Entropy of the two-species Widom–Rowlinson gas on a two-dimensional net with coordination 4 and 6

The infinite net has sites A, B and C in each cell (x,y). The bonds are A–A(0,1), A–B(1,0), A–B(1,−1), A–C, A–C(0,−1), B–C, B–C(0,−1) and their translates, where a bare letter means cell 0. Each site is empty (0, with n = 0) or holds a particle a or b (n = 1). cᵢⱼ is 1 for two particles of different species and otherwise 0. The Boltzmann weight has a factor (1 − cᵢⱼ) for each bond. Z sums these weights on a box of N sites with free boundaries. Bound p = lim (ln Z)/N, the entropy per site.

Bounds are rounded outwards (lower ones down, upper ones up). Gaps and percentages come from the printed numbers.

Give the states 0, a, b independent probabilities (1/2, 1/2, 0) on every site, which breaks no exclusion. No state has an entropy above p, so p ≥ 0.6931.

Order the sites by y, then x, then letter, and write the weight as a product of one factor W per site, which depends on that site and on a few earlier ones, its shield. Summing over the last site turns its W into a number R(shield), and so on backwards, so each site multiplies Z by between min R and max R. Moving a positive factor from some sites in one W to their translates in another leaves p unchanged, and can make R more even. Each site is numbered 0, and its shield 1, 2, … is the first k of its list, but always includes those before the semicolon, with which it interacts.
A: B(1,−1), C(0,−1), A(0,−1); C(1,−1), A(−1,0), C(−1,0), A(1,−1), B(2,−1), C(2,−1)
B: A(−1,0), C(0,−1); A, C(−1,0), C(1,−1), C(−2,0), A(−2,0), B(−1,0), A(1,−1)
C: B, A; C(−1,0), A(−1,0), C(1,−1), A(1,−1), B(2,−1), C(2,−1), C(−2,0)
Shield states are listed up to permuting the species. States that break an exclusion within the shield cannot occur, and are left out.

With nothing moved, only the sites that interact with site 0 matter.
A: With the exclusion already obeyed on 1–3 and 2–3, W = (1 − c₀₁)(1 − c₀₂)(1 − c₀₃), so R(000) = 3, R(ab0) = 1, and otherwise R = 2.
B: W = (1 − c₀₁)(1 − c₀₂), so R(00) = 3, R(0a) = R(a0) = R(aa) = 2, R(ab) = 1.
C: W = (1 − c₀₁)(1 − c₀₂), so R(00) = 3, R(0a) = R(a0) = R(aa) = 2, R(ab) = 1.
Hence 1 × 1 × 1 ≤ e^(3p) ≤ 3 × 3 × 3, and 0.000 ≤ p ≤ 1.099.

At k = 2, move factors from 2 of A to 0 of C; 1 of B to 0 of A; 2 of B to 0 of C and 1 of C to 0 of B.
A: With the exclusion already obeyed on 1–3 and 2–3, W = (1 − c₀₁)(1 − c₀₂)(1 − c₀₃) · (3/2)^(−n₀ + n₂), so R(000) = 1 + 2×2/3 = 7/3, R(00a) = R(a00) = R(a0a) = 1 + 2/3 = 5/3, R(ab0) = 3/2, and otherwise R = 5/2.
B: W = (1 − c₀₁)(1 − c₀₂) · (3/2)^(−n₀ + n₁ + n₂), so R(00) = 1 + 2×2/3 = 7/3, R(0a) = R(a0) = 3/2 + 1 = 5/2, R(aa) = 9/4 + 3/2 = 15/4, R(ab) = 9/4.
C: W = (1 − c₀₁)(1 − c₀₂) · (2/3)^(2n₀ − n₁), so R(00) = 1 + 2×4/9 = 17/9, R(0a) = 1 + 4/9 = 13/9, R(a0) = R(aa) = 3/2 + 2/3 = 13/6, R(ab) = 3/2.
Hence 3/2 × 9/4 × 13/9 ≤ e^(3p) ≤ 5/2 × 15/4 × 13/6, and 0.528 ≤ p ≤ 1.004.

At k = 3, move factors from 1 of A to 0 of B; 1 of B to 0 of A; 2 of C to 0 of A; 1 of C to 0 of B and 1,2 of C to 0,3 of B.
A: With the exclusion already obeyed on 1–3 and 2–3, W = (1 − c₀₁)(1 − c₀₂)(1 − c₀₃) · (3/2)^(−2n₀ + n₁), so R(000) = 1 + 2×4/9 = 17/9, R(00a) = R(0a0) = R(0aa) = 1 + 4/9 = 13/9, R(ab0) = 3/2, and otherwise R = 13/6.
B: With the exclusion already obeyed on 2–3, W = (1 − c₀₁)(1 − c₀₂) · (2/3)^(2n₀ − n₀n₃ − n₁) · (1/2)^c₀₃, so R(000) = 17/9, R(00a) = R(a0b) = 2, R(0a0) = 1 + 4/9 = 13/9, R(0aa) = 5/3, R(a00) = R(aa0) = 13/6, R(a0a) = R(aaa) = 3/2 + 1 = 5/2, R(ab0) = R(abb) = 3/2.
C: W = (1 − c₀₁)(1 − c₀₂) · (3/2)^(n₁ − n₁n₂ + n₂) · 2^c₁₂, and R = 3 always.
Hence 13/9 × 13/9 × 3 ≤ e^(3p) ≤ 13/6 × 5/2 × 3, and 0.611 ≤ p ≤ 0.930.

Next, arbitrary moved factors are optimized for each side separately, the lower one by a local search. The upper bound is then the Markov entropy decomposition, which replaces the entropy per site by that of a site given its shield. Gaps are relative to Δ ≈ 0.751, the midpoint of the best bounds.
k | shield states | p ≥ | p ≤ | gap/Δ | time
2 | 19 | 0.702 | 0.848 | 19% | 0.3 s
3 | 34 | 0.711 | 0.811 | 13% | 0.3 s
4 | 72 | 0.731 | 0.771 | 5.3% | 0.3 s
5 | 213 | 0.740 | 0.762 | 2.9% | 0.7 s
6 | 544 | 0.743 | 0.759 | 2.1% | 1 s
7 | 1,296 | 0.744 | 0.758 | 1.9% | 3 s
8 | 2,923 | 0.7469 | 0.7549 | 1.1% | 22 s
9 | 7,583 | 0.7482 | 0.7539 | 0.76% | 18 s

Adding C(1,−1) for A, C(−1,0) for B and A(−1,0) for C at k = 4 divides the gap by 2.5, while adding A(1,−1) for A, A(−2,0) for B and B(2,−1) for C at k = 7 removes 13% of it. The Bethe approximation, 0.7318, lies 2.2% of Δ below the best lower bound. At k = 6, the upper bound is 1.099 with nothing moved, 0.882 with one-site factors, 0.776 with pairs, 0.761 with triples and 0.759 with four-site factors, as with all factors.

The local distribution that attains the k = 9 upper bound has, uncertified, ⟨nᵢ⟩ = 0.434, against 0.500 in the product state. With an added weight w^(nᵢ) for each site, the bounds on p are these.
w | product state ≥ | k = 6 ≥ | k = 6 ≤
4/5 | 0.587 | 0.6563 | 0.6651
7/8 | 0.628 | 0.690 | 0.702
10/11 | 0.646 | 0.705 | 0.718
1 | 0.693 | 0.743 | 0.759
11/10 | 0.741 | 0.783 | 0.802
8/7 | 0.761 | 0.799 | 0.819
5/4 | 0.810 | 0.841 | 0.863